Choosing moments to bound the energy of a six-site cluster with 10 bonds in the attractive Hubbard model

The six sites have one orbital each, and the 10 bonds are 1–2–3–4–5, 1–4, 1–5, 1–6, 2–4, 2–5 and 3–5. The Hamiltonian is H = −t Σ hᵢⱼ + U Σ nᵢ↑nᵢ↓, where hᵢⱼ = Σσ (c†ᵢσ cⱼσ + h.c.) hops along a bond. Here t = 1 and U = −2, so energies are in units of t.

E₀ is the lowest energy of this finite lattice model with five electrons. Which of 10 families of constraints raise a lower bound on it most cheaply?

Bounds are rounded outwards (lower ones down, upper ones up). Unless stated otherwise, gaps and percentages come from the printed numbers.

The one-electron levels are −3.690, −0.753, 0.578, 1 (twice) and 1.865, so five free electrons leave an open shell, with one in the orbital at 0.578, at a total of −8.31. With the interaction, the best determinant found gives E₀ ≤ −10.7177, and a Lanczos vector of spin 1/2 over 300 determinants gives E₀ ≤ −10.8617. Their difference, 0.1440, serves as the correlation energy.

A ground state chosen with total Sᶻ = ½ makes the matrix ⟨A†B⟩ positive semidefinite for A, B in any list of operators, and has ⟨A†(Σnᵢ − 5)⟩ = ⟨A†(Sᶻ − ½)⟩ = 0, so the least ⟨H⟩ under these conditions is a lower bound. The first list has 1, cᵢσ, nᵢ, nᵢ↑nᵢ↓, cᵢ↑cᵢ↓, the spins Sᵢ and their adjoints. Averaging over the six permutations of the sites that preserve H leaves 100 unknown moments, and the bound is −12.3091, which up to rounding is the free value plus U for two pairs. No state has the optimal moments found. They make site 2 empty, single and double with probabilities p₀ = 0.749, p₁ = 0.018 and p₂ = 0.233, for which Cauchy–Schwarz limits √(⟨h₁₂⟩² + ⟨h₂₃⟩² + ⟨h₂₄⟩² + ⟨h₂₅⟩²) to √(8p₁)(√p₀ + √p₂) = 0.51, yet they have √(0.652² + 0.712² + 0.969² + 0.969²) = 1.68.

At site 3 the equations of motion are
  [c₃↑, H] = −c₂↑ − c₄↑ − c₅↑ − 2n₃↓c₃↑,
  [n₃↓c₃↑, H] = −2n₃↓c₃↑ − (n₃↓c₂↑ − S⁻₃c₂↓ + c†₂↓c₃↑c₃↓) − (n₃↓c₄↑ − S⁻₃c₄↓ + c†₄↓c₃↑c₃↓) − (n₃↓c₅↑ − S⁻₃c₅↓ + c†₅↓c₃↑c₃↓).
They suggest some of these 10 candidates, each taken together with adjoints, spin-rotated images and i ↔ j:
- Hubbard operators: nᵢ↓cᵢ↑ on the 6 sites
- bond hops: c†ᵢσ cⱼσ′ on the 10 bonds
- bond pairs: cᵢσ cⱼσ′ on the 10 bonds
- spin-dressed electrons: Sᶻᵢcⱼ↑ + S⁻ᵢcⱼ↓ on the 10 bonds
- pair-dressed holes: c†ⱼ↓cᵢ↑cᵢ↓ on the 10 bonds
- exchange operators: Sᵢ·Sⱼ on the 10 bonds
- spin twists: Sᵢ×Sⱼ on the 10 bonds
- distant charge dressings: nᵢcₖ↑ on the 4 pairs i, k two bonds apart
- distant pair dressings: c†ₖ↓cᵢ↑cᵢ↓ on the 4 pairs i, k two bonds apart
- two-site density matrices: ρ ⪰ 0 on the 10 bonds

Each round tries every candidate left. The table gives the share of the remaining gap that it closes, and in brackets the moments that it adds. Of those that close at least 2% and a third of the round's largest share, the best per added moment is kept. A row ends when its family is kept. We stop after six rounds. Figures for sets whose bounds aren't printed use unrounded values.

candidate | round 1 | round 2 | round 3 | round 4 | round 5 | round 6
Hubbard operators | 90% (40) | 85% (18)
bond hops | 92% (159) | 83% (145) | 42% (145) | 38% (105)
bond pairs | 9% (91) | 15% (77) | 9% (77) | 1% (59) | 6% (21) | 11% (13)
spin-dressed electrons | 61% (140) | 34% (118) | 47% (151)
pair-dressed holes | 0% (113) | 25% (99) | 32% (139) | 60% (188) | 59% (163)
exchange operators | 0% (43) | 0% (43) | 0% (43) | 0% (33) | 8% (53) | 3% (49)
spin twists | 0% (31) | 0.1% (31) | 0% (31) | 0% (24) | 8% (58) | 4% (54)
distant charge dressings | 0% (46) | 1% (46) | 14% (54) | 20% (112) | 28% (96) | 50% (130)
distant pair dressings | 0% (41) | <0.1% (41) | 13% (53) | 15% (101) | 23% (97) | 40% (106)
two-site density matrices | 60% (22)

round | added | moments | largest block | seconds for the kept set | E₀ ≥ | gap/correlation energy
1 | two-site density matrices | 122 | 14 | 0.06 | −11.4464 | 406%
2 | Hubbard operators | 140 | 14 | 0.07 | −10.9509 | 62%
3 | spin-dressed electrons | 291 | 23 | 0.1 | −10.9089 | 33%
4 | bond hops | 396 | 40 | 0.3 | −10.8908 | 20%
5 | pair-dressed holes | 559 | 40 | 0.5 | −10.8736 | 8.3%
6 | distant charge dressings | 689 | 42 | 0.7 | −10.8676 | 4.1%

The pair-dressed holes work together with the two-site density matrices: they raise the bound by under 0.001 in round 1, but by 0.144 in round 2. Once the Hubbard operators are in, the gain from bond hops falls from 0.483 to 0.037. Leaving one family out of the final set multiplies its gap by 1.28 (two-site density matrices), 6.0 (Hubbard operators), 3.5 (spin-dressed electrons), 1.77 (bond hops), 3.6 (pair-dressed holes) and 2.0 (distant charge dressings).

Here are some uncertified moments of the optima found, beside the symmetry-averaged trial state's. Some spin correlations are left out.

moment | round 1 | round 2 | round 6 | trial state
⟨n₁⟩ | 0.997 | 0.998 | 1.003 | 1.003
⟨n₂⟩ | 0.517 | 0.486 | 0.451 | 0.448
⟨n₃⟩ | 1.114 | 1.065 | 1.100 | 1.101
⟨n₆⟩ | 1.337 | 1.479 | 1.544 | 1.551
⟨n₁↑n₁↓⟩ | 0.390 | 0.289 | 0.277 | 0.274
⟨n₂↑n₂↓⟩ | 0.143 | 0.094 | 0.070 | 0.068
⟨n₃↑n₃↓⟩ | 0.396 | 0.318 | 0.304 | 0.301
⟨n₆↑n₆↓⟩ | 0.491 | 0.578 | 0.607 | 0.610
⟨h₁₂⟩ | 0.767 | 0.670 | 0.671 | 0.670
⟨h₁₆⟩ | 1.093 | 1.150 | 1.141 | 1.141
⟨h₂₃⟩ | 0.724 | 0.757 | 0.757 | 0.759
⟨h₂₄⟩ | 0.822 | 0.863 | 0.882 | 0.884
⟨S₁·S₂⟩ | – | – | −0.035 | −0.035
⟨S₁·S₆⟩ | – | – | −0.073 | −0.074
⟨S₂·S₃⟩ | – | – | −0.041 | −0.042
⟨S₂·S₄⟩ | – | – | −0.064 | −0.064

The mean occupations per one-electron orbital, each rounded on its own, are:

level | round 1 | round 2 | round 6 | trial state
−3.690 | 1.993 | 1.983 | 1.974 | 1.974
−0.753 | 1.917 | 1.913 | 1.956 | 1.960
0.578 | 0.840 | 0.951 | 1.006 | 1.009
1.000 | 0.107 | 0.055 | 0.010 | 0.006
1.865 | 0.036 | 0.043 | 0.045 | 0.045

With the multipliers checked in interval arithmetic, the families kept give −10.8676 ≤ E₀ ≤ −10.8617. For other values of U, here is the bracket with the first list and Hubbard operators, and the share of it that one more family closes.

U | −8 | 1 | 2 | 4 | 8 | 16
E₀ ≤ | −20.701 | −7.232 | −6.326 | −5.300 | −4.257 | −3.460
E₀ ≥ | −21.538 | −7.301 | −6.671 | −6.034 | −5.314 | −4.535
bond hops | 28% | 55% | 33% | 42% | 44% | 38%
bond pairs | 0% | 2% | 9% | 22% | 22% | 16%
spin-dressed electrons | 23% | 75% | 61% | 71% | 72% | 69%
pair-dressed holes | 40% | 35% | 9% | 8% | 6% | 6%
exchange operators | 0% | 0% | 0% | 0% | 0% | 0%
spin twists | 0% | 0% | 0% | 0% | 0% | 0%
distant charge dressings | 12% | 18% | 4% | 7% | 9% | 11%
distant pair dressings | 13% | 13% | 4% | 6% | 7% | 8%
two-site density matrices | 30% | 31% | 17% | 34% | 42% | 44%